Hydrogen at the focus of a hard spheroid

Let r₁ and r₂ be the distances from z = −2 and z = 2 on the axis. An electron is kept to r₁ + r₂ < 5, with ψ = 0 on the boundary and H = −½∇² − 1/r₂, in atomic units. Enclose E, the lowest level with L_z = 0, in the 3D continuum.

Bounds are rounded outwards (lower ones down, upper ones up), as are the least and greatest ratios before they are added. Gaps come from the printed numbers.

Removing the wall gives E ≥ −1/2. The ball of radius 0.5 about the nucleus fits inside, so a local-energy bound in it gives E ≤ 14.75. The ball of radius 4.5 contains the cavity, so a local-energy bound in it gives E ≥ −0.4923.

With ξ, η = (r₁ ± r₂)/4 and ψ = f(ξ)g(η), 2r₁r₂(H − ε)ψ/ψ = α(ξ) + β(η), where
  αf = (1 − ξ²)f″ − 2ξf′ − (8εξ² + 4ξ)f,
  βg = (η² − 1)g″ + 2ηg′ + (8εη² − 4η)g.
For positive f and g that vanish at the wall, min α + min β ≥ 0 proves E ≥ ε, and max α + max β ≤ 0 proves E ≤ ε, since (H − ε)ψ/ψ then has one sign (Barta). Put ξ = 1 + 0.25t in f and η = 1 − 2t in g, with derivatives in t from now on. When a quotient's numerator and denominator are expanded in t^j(1 − t)^(n − j), it is a weighted mean of the ratios of their coefficients.

At ε = 0.9:
  αf = −(8t + t²)f″ − (8 + 2t)f′ − (11.2 + 4.6t + 0.45t²)f, and a finite α needs f″(1) = −(10/9)f′(1),
  f = (1 − t)(14 − 5t) = 14 − 19t + 5t²,
  α = (−4.8 + 21.6t + 16.7t² + 2.25t³)/(14 − 5t),
  with ratios −4.8/14 ≈ −0.343, 7.2/37 ≈ 0.195, 45.5/32 ≈ 1.422, 35.75/9 ≈ 3.972.
  βg = −(t − t²)g″ − (1 − 2t)g′ + (3.2 − 20.8t + 28.8t²)g,
  g = 9 + 17t − 34t² − 13t³ + 23t⁴ + 6t⁵ − 7t⁶,
  β = (11.8 + 37.2t − 290.2t² + 631.2t³ − 325.2t⁴ − 401.6t⁵ + 221.2t⁶ + 318.4t⁷ − 201.6t⁸)/(9 + 17t − 34t² − 13t³ + 23t⁴ + 6t⁵ − 7t⁶),
  with ratios 11.8/9 ≈ 1.311, 131.6/89 ≈ 1.479, 300.6/337 ≈ 0.892, 332/644 ≈ 0.516, 605.8/673 ≈ 0.900, 768.4/387 ≈ 1.986, 135.8/118 ≈ 1.151, 24.8/18 ≈ 1.378, 1.2/1 ≈ 1.200.
Since −0.35 + 0.51 > 0, E ≥ 0.9.

At ε = 1.3:
  αf = −(8t + t²)f″ − (8 + 2t)f′ − (14.4 + 6.2t + 0.65t²)f,
  f = (1 − t)(71 − 26t − t² + t³) = 71 − 97t + 25t² + 2t³ − t⁴,
  α = (−246.4 + 104.2t + 5.45t² − 11.3t³ − 5.55t⁴ − 0.65t⁵)/(71 − 26t − t² + t³),
  with ratios −246.4/71 ≈ −3.470, −1127.8/329 ≈ −3.428, −2041.75/605 ≈ −3.375, −1833.75/552 ≈ −3.322, −827/250 ≈ −3.308, −154.25/45 ≈ −3.428.
  βg = −(t − t²)g″ − (1 − 2t)g′ + (6.4 − 33.6t + 41.6t²)g,
  g = 6 + 26t − 11t² − 97t³ + 110t⁴ − 33t⁵,
  β = (12.4 + 60.8t + 112.6t² − 2093.6t³ + 6530.6t⁴ − 8932.4t⁵ + 5684.8t⁶ − 1372.8t⁷)/(6 + 26t − 11t² − 97t³ + 110t⁴ − 33t⁵),
  with ratios 12.4/6 ≈ 2.067, 147.6/68 ≈ 2.171, 737.8/271 ≈ 2.723, −184.6/448 ≈ −0.412, 932.2/342 ≈ 2.726, 396.2/121 ≈ 3.274, 52/19 ≈ 2.737, 2.4/1 ≈ 2.400.
Since −3.30 + 3.28 < 0, E ≤ 1.3.

Polynomials fitted to flatten α and β do better, and are checked exactly. Numerical solutions guide the fits and each ε. The ranges are taken at ε ≈ E, and gaps are relative to the rise 1.58 above the free level.
degree | range of α | range of β | lower | upper | relative gap | seconds
2 | 3.5 | 5.9 | 0.7 | 2.3 | 1.0 | 0.1
3 | 0.28 | 1.1 | 0.99 | 1.27 | 0.18 | 0.1
4 | 0.019 | 0.90 | 1.02 | 1.18 | 0.10 | 0.1
6 | 2.4e-5 | 0.069 | 1.077 | 1.088 | 0.0070 | 0.1
8 | 1.6e-8 | 0.0026 | 1.08181 | 1.08220 | 2.5e-4 | 0.1
11 | 2.9e-14 | 2.5e-6 | 1.08200378 | 1.08200415 | 2.3e-7 | 0.1
α and β approach the separation constants −1.480 and 1.480 (uncertified).

Varying the wall's ξ:
wall's ξ | lower | upper
1.175 | 1.83597 | 1.83598
1.25 | 1.08200 | 1.08201
1.35 | 0.53083 | 0.53084
1.45 | 0.19702 | 0.19703